19 free fermions in a polyomino of 13 squares

· · A B · ·
· · C D E F
· G H I · ·
J K L M · ·

A to M are unit squares. Spinless fermions fill the lowest 19 levels λₙ of the continuum −∇² in their union, which has hard walls. Bound each level and the total energy. Which level is sin πx sin πy?

Bounds are rounded outwards (lower ones down, upper ones up). Gaps and percentages come from the printed bounds.

With area 13, the Li–Yau bound on the sum is 2π×19²/13 ≥ 174.4. Cutting the region into rectangles, and freeing each side that isn't entirely wall, lowers every level. A rectangle's levels are π² times the sum of (half-waves/length)² along x and y:

piece | size | hard on | levels/π²
ABCD | 2×2 | left, top | (1/4)² + (1/4)² = 1/8; (1/4)² + (3/4)² = 5/8; (3/4)² + (1/4)² = 5/8; (3/4)² + (3/4)² = 9/8; (1/4)² + (5/4)² = 13/8; (5/4)² + (1/4)² = 13/8; too high: (3/4)² + (5/4)² = 17/8
EF | 2×1 | right, bottom, top | (1/4)² + 1 = 17/16; (3/4)² + 1 = 25/16; too high: (5/4)² + 1 = 41/16
GHIKLM | 3×2 | right, bottom | (1/6)² + (1/4)² = 13/144; (1/2)² + (1/4)² = 5/16; (1/6)² + (3/4)² = 85/144; (5/6)² + (1/4)² = 109/144; (1/2)² + (3/4)² = 13/16; (5/6)² + (3/4)² = 181/144; (7/6)² + (1/4)² = 205/144; (1/6)² + (5/4)² = 229/144; (1/2)² + (5/4)² = 29/16; (7/6)² + (3/4)² = 277/144; too high: (5/6)² + (5/4)² = 325/144
J | 1×1 | left, bottom, top | (1/2)² + 1 = 5/4; too high: (3/2)² + 1 = 13/4

Hard partitions raise every level:

piece | size | levels/π²
ABCDHILM | 2×4 | (1/2)² + (1/4)² = 5/16; (1/2)² + (1/2)² = 1/2; (1/2)² + (3/4)² = 13/16; 1 + (1/4)² = 17/16; (1/2)² + 1 = 5/4; 1 + (1/2)² = 5/4; 1 + (3/4)² = 25/16; (1/2)² + (5/4)² = 29/16; 1 + 1 = 2; (3/2)² + (1/4)² = 37/16; (1/2)² + (3/2)² = 5/2; (3/2)² + (1/2)² = 5/2; 1 + (5/4)² = 41/16; (3/2)² + (3/4)² = 45/16; too high: 1 + (3/2)² = 13/4
EF | 2×1 | (1/2)² + 1 = 5/4; 1 + 1 = 2; too high: (3/2)² + 1 = 13/4
GK | 1×2 | 1 + (1/2)² = 5/4; 1 + 1 = 2; too high: 1 + (3/2)² = 13/4
J | 1×1 | 1 + 1 = 2; too high: 1 + 2² = 5

Crouzeix–Raviart levels μₙ on triangles of diameter at most h give 1/λₙ ≤ 1/μₙ + (0.1893h)² (Liu). This proves λ₂₄ ≥ 30.5, which lets the Lehmann–Goerisch method turn 23 piecewise polynomial Ritz functions into lower bounds. Level by level, there are four lower bounds and two upper ones:

n | ≥ cut | ≥ enclosing 6×4 box | ≥ Liu | ≥ Lehmann | ≤ Ritz | ≤ partitioned
1 | 0.89 | 0.89 | 2.41 | 2.4341 | 2.4342 | 3.09
2 | 1.23 | 1.71 | 3.97 | 4.0021 | 4.0022 | 4.94
3 | 3.08 | 2.74 | 6.06 | 6.1195 | 6.1196 | 8.02
4 | 5.82 | 3.08 | 7.73 | 7.8036 | 7.8037 | 10.49
5 | 6.16 | 3.56 | 8.61 | 8.7465 | 8.7467 | 12.34
6 | 6.16 | 4.93 | 10.41 | 10.5586 | 10.5587 | 12.34
7 | 7.47 | 5.00 | 11.49 | 11.6093 | 11.6094 | 12.34
8 | 8.01 | 5.82 | 11.95 | 12.0810 | 12.0811 | 12.34
9 | 10.48 | 6.64 | 13.08 | 13.2498 | 13.2499 | 15.43
10 | 11.10 | 6.85 | 13.66 | 13.8697 | 13.8698 | 17.89
11 | 12.33 | 7.47 | 15.26 | 15.5095 | 15.5097 | 19.74
12 | 12.40 | 8.01 | 16.80 | 17.0906 | 17.0908 | 19.74
13 | 14.05 | 9.32 | 17.45 | 17.7302 | 17.7306 | 19.74
14 | 15.42 | 9.93 | 19.15 | 19.4973 | 19.4979 | 19.74
15 | 15.69 | 10.14 | 19.35 | 19.7391 | 19.7393 | 22.83
16 | 16.03 | 10.48 | 21.18 | 21.6411 | 21.6419 | 24.68
17 | 16.03 | 10.96 | 22.70 | 23.1872 | 23.1895 | 24.68
18 | 17.88 | 12.33 | 23.28 | 23.8304 | 23.8322 | 25.30
19 | 18.98 | 12.33 | 24.41 | 24.9611 | 24.9662 | 27.76

Below, bracketing sums the cut and partitioned columns, and the finer Liu row and the last row sum theirs. The other rows are separate runs. Rows with a polynomial degree use Lehmann–Goerisch and Ritz, on meshes that are plain or graded towards the re-entrant corners. Liu's totals are compared with the last upper bound.

method | size | total ≥ | total ≤ | gap/upper | time
bracketing | 4 and 4 pieces | 199 | 314 | 37% | –
Liu, h = 0.50 | 292 edges | 216.5 | – | 21% | 70 ms
Liu, h = 0.13 | 4912 edges | 268.9 | – | 1.7% | 0.7 s
degree 2 | 85 functions | no bound, as Ritz value 23 is 35.31 | 303.7 | – | 8 ms
degree 3 | 205 functions | 256 | 276 | 7.2% | 30 ms
degree 3, graded | 613 functions | 268.5 | 274.9 | 2.3% | 70 ms
degree 5, graded | 2921 functions | 273.660 | 273.674 | 0.0051% | 0.3 s

The function sin πx sin πy vanishes on every grid line, so 2π² = 19.739… is an exact level. Only the enclosure of λ₁₅ contains it, so it is that level, and simple. It has 13 nodal domains, where Courant's theorem allows 15.